Energy bounds for the spin-1 Heisenberg chain with bonds from the substitution A → AABB, B → A

An infinite chain has spins Sₙ of length 1 (ħ = 1). A bond of type A adds Sₙ·Sₙ₊₁ to H, and one of type B adds −Sₙ·Sₙ₊₁. The letters are those of the infinite word that A → AABB, B → A generates. Bound the ground-state energy per site, e.

Bounds are rounded outwards (lower ones down, upper ones up). Gaps come from the printed bounds.

The word begins AABBAABBAAAABBAABBAAAABB. The letter counts transform by [[2, 1], [2, 0]], with leading eigenvalue 1 + √3, so A and B have frequencies √3/3 and (3 − √3)/3. Counting longer words in the substituted ones gives theirs likewise. Share each term equally among the windows of three spins that hold it. H is the sum of the windows' operators, so e is at least the mean of their lowest levels.

bonds | frequency | operator | lowest level
AA | (−1 + √3)/2 | 0.5 S₁·S₂ + 0.5 S₂·S₃ | −1.5
AB | (3 − √3)/6 | 0.5 S₁·S₂ − 0.5 S₂·S₃ | −√7/2 ≈ −1.3229
BA | (3 − √3)/6 | −0.5 S₁·S₂ + 0.5 S₂·S₃ | −√7/2 ≈ −1.3229
BB | (3 − √3)/6 | −0.5 S₁·S₂ − 0.5 S₂·S₃ | −1

So e ≥ −1.3195.

On four spins equal shares give −1.2924. Shares may depend on the word, if they still add up along the chain. These optimized and rounded ones do better:

bonds | frequency | operator | lowest level
AAA | (−3 + 2√3)/3 | 0.3 S₁·S₂ + 0.4 S₂·S₃ + 0.3 S₃·S₄ | −1.5170
AAB | (3 − √3)/6 | 0.3 S₁·S₂ + 0.7 S₂·S₃ − S₃·S₄ | −2.4108
ABB | (3 − √3)/6 | 0 | 0
BAA | (3 − √3)/6 | −S₁·S₂ + 0.7 S₂·S₃ + 0.3 S₃·S₄ | −2.4108
BBA | (3 − √3)/6 | 0 | 0

So e ≥ −1.2537.

On five spins equal shares give −1.2704. These optimized and rounded ones do better:

bonds | frequency | operator | lowest level
AAAA | (−3 + 2√3)/6 | 0.25 S₁·S₂ + 0.25 S₂·S₃ + 0.25 S₃·S₄ + 0.25 S₄·S₅ | −1.4576
AAAB | (−3 + 2√3)/6 | 0.25 S₁·S₂ + 0.5 S₂·S₃ + 0.75 S₃·S₄ − S₄·S₅ | −3.1233
AABB | (3 − √3)/6 | 0 | 0
ABBA | (3 − √3)/6 | 0 | 0
BAAA | (−3 + 2√3)/6 | −S₁·S₂ + 0.75 S₂·S₃ + 0.5 S₃·S₄ + 0.25 S₄·S₅ | −3.1233
BAAB | (2 − √3)/2 | −S₁·S₂ + S₂·S₃ + S₃·S₄ − S₄·S₅ | −4.7457
BBAA | (3 − √3)/6 | 0 | 0

So e ≥ −1.2318.

From above, cut the chain into blocks in symmetrized ground states, so that cut bonds average to zero. For example, open blocks have ground energies −2.000 for A, −1.000 for B, −4.646 for AAA, −3.871 for AAB and −3.602 for ABB. Optimized cuts give e ≤ −0.788 for blocks of up to 2 spins, −0.976 for 4, −1.053 for 6, −1.092 for 8 and −1.125 for 10. With up to six, the main blocks are AABBA (23% of the spins), AAAAB (17%) and ABBAA (13%). After 7 substitutions A and B become blocks of 1552 and 568 spins that tile the chain with the frequencies of A and B. On them, matrix-product states of bond dimension 16 have energies of at most −1882.28 and −688.20, so the mean energy over the mean length gives e ≤ −1.2125.

In the optimized lower bounds below, each window may pass to the next any operator on their common spins, which can beat the shares printed above. A gap is the distance to −1.2125, as a fraction of |e| ≈ 1.2125.

spins | words | equal shares | gap | optimized | gap | time
3 | 4 | −1.3195 | 8.8% | −1.3195 | 8.8% | 0.1 s
4 | 5 | −1.2924 | 6.6% | −1.253 | 3.3% | 0.3 s
5 | 7 | −1.2704 | 4.8% | −1.230 | 1.4% | 0.8 s
6 | 8 | −1.257 | 3.7% | −1.2182 | 0.47% | 5 s

Hence −1.2182 ≤ e ≤ −1.2125. The lower bound comes from the optimized windows of six spins in this table, by a separate certificate that is not printed.